A ground-state bootstrap for a spin-½ chain with XXZ, YYX, XX and ZX terms

Each site n ∈ ℤ has a spin ½, with Pauli matrices Xₙ, Yₙ, Zₙ, and

H = Σₙ [XₙXₙ₊₁Zₙ₊₂ + 2 YₙYₙ₊₁Xₙ₊₂ + XₙXₙ₊₁ − 0.25 ZₙXₙ₊₁].

Without a trial state, bound ⟨XₙXₙ₊₁⟩ and the energy per site, e, in every translation-invariant ground state.

Bounds are rounded outwards (lower ones down, upper ones up). Widths and percentages come from the printed bounds.

A ground state is stationary and no local operator A can lower its energy, so ⟨[H, A]⟩ = 0 and ⟨A†[H, A]⟩ ≥ 0. Here

[H, Xₙ] = 2i(−0.25YₙXₙ₊₁ + Xₙ₋₂Xₙ₋₁Yₙ − 2Yₙ₋₁ZₙXₙ₊₁ − 2ZₙYₙ₊₁Xₙ₊₂),
[H, Yₙ] = 2i(Xₙ₋₁Zₙ − 0.25Zₙ₋₁Zₙ + 0.25XₙXₙ₊₁ + ZₙXₙ₊₁ − Xₙ₋₂Xₙ₋₁Xₙ + 2Yₙ₋₂Yₙ₋₁Zₙ + Xₙ₋₁ZₙZₙ₊₁ + ZₙXₙ₊₁Zₙ₊₂),
[H, Zₙ] = 2i(−Xₙ₋₁Yₙ + 0.25Zₙ₋₁Yₙ − YₙXₙ₊₁ − 2Yₙ₋₂Yₙ₋₁Yₙ − Xₙ₋₁YₙZₙ₊₁ + 2Yₙ₋₁XₙXₙ₊₁ + 2XₙYₙ₊₁Xₙ₊₂ − YₙXₙ₊₁Zₙ₊₂).

A semidefinite program over locally translation-invariant density matrices on four spins gives only ⟨XₙXₙ₊₁⟩ ≥ −1. Each line adds one equation, or the real part of one inequality, rescaled and with its strings translated to the origin. It was picked for its gain and brevity, from up to 12 violated ones tried at that step. Its value at the previous optimum and the program's new bound follow.
- A = X₁Y₂: ⟨4Z₁ + 4Z₁Z₂ − 4X₁X₃ − 8Z₁X₃ + X₁X₂X₃ + 4X₁Z₂X₃ + 4X₁X₂Y₃Y₄ + 4X₁Z₂X₃Z₄⟩ = 0 (was −4.00), and now ⟨XₙXₙ₊₁⟩ ≥ −0.926.
- A = Y₁: ⟨X₁X₂ + 4X₁Z₂ + 4Z₁X₂ − Z₁Z₂ − 4X₁X₂X₃ + 4X₁Z₂Z₃ + 8Y₁Y₂Z₃ + 4Z₁X₂Z₃⟩ = 0 (was 2.16), and now ⟨XₙXₙ₊₁⟩ ≥ −0.911.
- A = Z₁Y₂: ⟨Z₁ − 8X₁X₃ + 4X₁Y₂Y₃ − Z₁X₂X₃ − Z₁Y₂Y₃ − 4Z₁Z₂X₃ + 8Y₁Y₂Y₃Y₄ − 4Z₁Z₂X₃Z₄⟩ = 0 (was −5.48), and now ⟨XₙXₙ₊₁⟩ ≥ −0.893.
- A = X₂ + Y₁Y₂: ⟨4X₁Z₂ + 3Z₁X₂ + 8Y₁Y₃ − 12X₁X₂Z₃ − 4X₁Z₂Z₃ − 28Y₁Y₂X₃ + Z₁Z₂Z₃ + 4X₁X₂X₃Z₄ + 8Y₁X₂Y₃X₄ + 4Y₁Y₂X₃Z₄ − 8Y₁Y₂Z₃Z₄⟩ ≥ 0 (was −7.16), and now ⟨XₙXₙ₊₁⟩ ≥ −0.873.

Starting afresh from ⟨XₙXₙ₊₁⟩ ≤ 1:
- A = Y₂ − iX₁Z₂: ⟨4Z₁ + 8X₁X₂ − Z₁X₂ + 4X₁X₃ + 12X₁X₂Z₃ + 8Y₁Y₂X₃ + 4X₁X₃Z₄⟩ ≤ −4 (was 12.00), and now ⟨XₙXₙ₊₁⟩ ≤ 0.672.
- A = Z₁Y₂: ⟨Z₁ − 8X₁X₃ + 4X₁Y₂Y₃ − Z₁X₂X₃ − Z₁Y₂Y₃ − 4Z₁Z₂X₃ + 8Y₁Y₂Y₃Y₄ − 4Z₁Z₂X₃Z₄⟩ = 0 (was −7.85), and now ⟨XₙXₙ₊₁⟩ ≤ 0.619.
- A = X₁Y₂: ⟨4Z₁ + 4Z₁Z₂ − 4X₁X₃ − 8Z₁X₃ + X₁X₂X₃ + 4X₁Z₂X₃ + 4X₁X₂Y₃Y₄ + 4X₁Z₂X₃Z₄⟩ = 0 (was −3.08), and now ⟨XₙXₙ₊₁⟩ ≤ 0.609.
- A = Y₁Z₂: ⟨8X₁X₂ + 4X₁Z₂ − 8Y₁Y₃ + 4X₁Z₂Z₃ − 4Y₁Y₂X₃ − Z₁Z₂Z₃ − 4X₁X₂X₃Z₄ + 8Y₁X₂Y₃X₄ − 4Y₁Y₂X₃Z₄ + 8Y₁Y₂Z₃Z₄⟩ = 0 (was 3.30), and now ⟨XₙXₙ₊₁⟩ ≤ 0.593.

Starting afresh from e ≤ 2.088:
- A = 2Z₂ + iX₁Y₂: ⟨16Z₁ + 40X₁X₂ − 5Z₁X₂ + 16X₁X₃ + 48X₁X₂Z₃ + 104Y₁Y₂X₃ − 32Z₁Z₂X₃ + 16X₁X₃Z₄⟩ ≤ −16 (was 130.53), and now e ≤ 0.384.
- A = X₁ − X₂: ⟨Z₁X₂ − 4X₁X₂Z₃ − 16Y₁Y₂X₃ − 8Z₁Z₂X₃⟩ ≥ 0 (was −8.12), and now e ≤ 0.221.
- A = 2Y₁ − iZ₁X₂: ⟨8Z₁ + 20X₁X₂ − 5Z₁X₂ + 8X₁X₃ − 2Z₁X₃ + 26X₁X₂Z₃ + 28Y₁Y₂X₃ + 16Y₁Y₂X₄⟩ ≤ −8 (was 3.66), and now e ≤ 0.163.

The state may be averaged over complex conjugation and over the Pauli strings that commute with H, which settles many equations. With the remaining ones that fit the window (for single strings A within it), and the inequalities of all A on k adjacent spins, the bounds are as follows. Widths are those of e, relative to the estimate |e| ≈ 1.73322 from the trial state below.

spins | k | equations | ⟨XₙXₙ₊₁⟩ | e | width / |e| | time
3 | 1 | 1 | −0.994 to 0.790 | −2.532 to 0.080 | 151% | 0.04 s
4 | 2 | 5 | −0.836 to 0.499 | −2.064 to −0.109 | 113% | 0.1 s
5 | 3 | 22 | −0.750 to 0.195 | −1.8278 to −0.964 | 50% | 2 s
6 | 3 | 92 | −0.715 to 0.148 | −1.815 to −0.986 | 48% | 22 s

A matrix-product state of bond dimension 32 has ⟨XₙXₙ₊₁⟩ = −0.6124 and proves e ≤ −1.73322. On five spins:

conditions | ⟨XₙXₙ₊₁⟩
equations only | −0.771 to 0.777
equations, k = 1 | −0.771 to 0.555
equations, k = 2 | −0.771 to 0.443
equations, k = 3 | −0.750 to 0.195
e ≤ −1.73322 only | −0.772 to 0.002
equations, k = 3, e ≤ −1.73322 | −0.725 to −0.178

On five spins positivity alone gives e ≥ −1.8553, and commutators raise that to −1.8278, closing about 23% of its gap to −1.73322. Without a trial state, the best bounds are −0.715 ≤ ⟨XₙXₙ₊₁⟩ ≤ 0.148 and −1.815 ≤ e ≤ −0.986. They come from the first table's row for six spins. The programs' certificates are not printed.